Quantum Max Cut on a square gyrobicupola

On 16 qubits, hᵢⱼ = (1 − SWAPᵢⱼ)/2 projects on a singlet. Bound the top eigenvalue λ of Σ hᵢⱼ over the 32 edges 1–2, 1–8, 1–9, 1–16, 2–3, 2–9, 2–13, 3–4, 3–10, 3–13, 4–5, 4–10, 4–14, 5–6, 5–11, 5–14, 6–7, 6–11, 6–15, 7–8, 7–12, 7–15, 8–12, 8–16, 9–10, 9–12, 10–11, 11–12, 13–14, 13–16, 14–15, 15–16.

Bounds are rounded outwards (lower ones down, upper ones up). Percentages come from the printed bounds, and the share of λ that the matching achieves is rounded down.

Any state's score bounds λ from below. A maximum cut, {1,2,3,5,6,7,10,12,14,16} | {4,8,9,11,13,15}, misses 1–2, 1–16, 2–3, 3–10, 5–6, 5–14, 6–7, 7–12, and scores 24/2 as a product state. Singlets on the matching 1–16, 2–13, 3–10, 4–14, 5–11, 6–15, 7–8, 9–12 leave 1/4 on the other edges, and score 8 + 24/4 = 14.

From above, a star of d edges has Σh ≤ (d+1)/2, so the positive parts of 2⟨h⟩ − 1 form a fractional matching. Its dual, yᵢ + yⱼ ≥ 1 with y = 1/2 on every vertex, gives λ ≤ (32 + 8)/2 = 20.

Squares of Hermitian operators are nonnegative, and expand by h² = h and {hᵢⱼ, hᵢₖ} = (hᵢⱼ + hᵢₖ − hⱼₖ)/2. Images are under the 16 symmetries generated by (1 2)(3 8)(4 7)(5 6)(10 12)(13 16)(14 15) and (1 8 7 6 5 4 3 2)(9 16 12 15 11 14 10 13).
  (3 − 2(h₉,₁₀ + h₉,₁₂))² = 9 − 6(h₉,₁₀ + h₉,₁₂) − 2h₁₀,₁₂, weight 1, 8 images
  (3 − 2(h₁,₂ + h₁,₉ + h₂,₉))² = 9 − 6(h₁,₂ + h₁,₉ + h₂,₉), weight 2, 8 images
The weighted sum is ≥ 0, with constant 8×9 + 8×2×9 = 216. Dropping non-edges, each coefficient of −h should reach 12:
  8 edges like 1–2: 2×6 = 12
  16 edges like 1–9: 2×6 = 12
  8 edges like 9–10: 2×6 = 12
So λ ≤ 216/12 = 18.

Diagonalization certifies 16.4113 ≤ λ ≤ 16.4114. Measured from the lower end, the stars are 22% off and these squares 9.7%. At level k of a hierarchy, a semidefinite program finds the best sum of squares of degree-k polynomials in Paulis or swaps:
  Pauli level 1 (12 moments): λ ≤ 23.0001, 40% off
  swap level 1 (394 moments, 0.2 s): λ ≤ 17.1266, 4.4% off
  Pauli level 2 (394 moments, 0.7 s): λ ≤ 16.7801, 2.2% off

Uncertified ⟨h⟩ at swap level 1 (in brackets, the top eigenstate), for one edge of each symmetry class: 0.62 (0.65) on 1–2, 0.43 (0.35) on 1–9, 0.67 (0.71) on 9–10.

Total spin 8 scores 0. For each lower total spin S, the top eigenvalue, and its bound from swap level 1 with ⟨hS²⟩ = S(S+1)⟨h⟩ imposed:
  S = 7, irrep [15,1], dimension 16 − 1 = 15: x/2 ≈ 3.366, where x² − 10x + 22 = 0; bound 3.710
  S = 6, irrep [14,2], dimension 120 − 16 = 104: 6.664; bound 7.208
  S = 5, irrep [13,3], dimension 560 − 120 = 440: 9.291; bound 10.103
  S = 4, irrep [12,4], dimension 1820 − 560 = 1260: 11.779; bound 12.484
  S = 3, irrep [11,5], dimension 4368 − 1820 = 2548: 13.738; bound 14.387
  S = 2, irrep [10,6], dimension 8008 − 4368 = 3640: 15.139; bound 15.812
  S = 1, irrep [9,7], dimension 11440 − 8008 = 3432: 16.011; bound 16.763
  S = 0, irrep [8,8], dimension 12870 − 11440 = 1430: 16.411; bound 17.125
Only S = 0 and 1 have bounds reaching λ.

By the printed squares alone, the matching achieves 14/18 ≥ 77.7% of λ.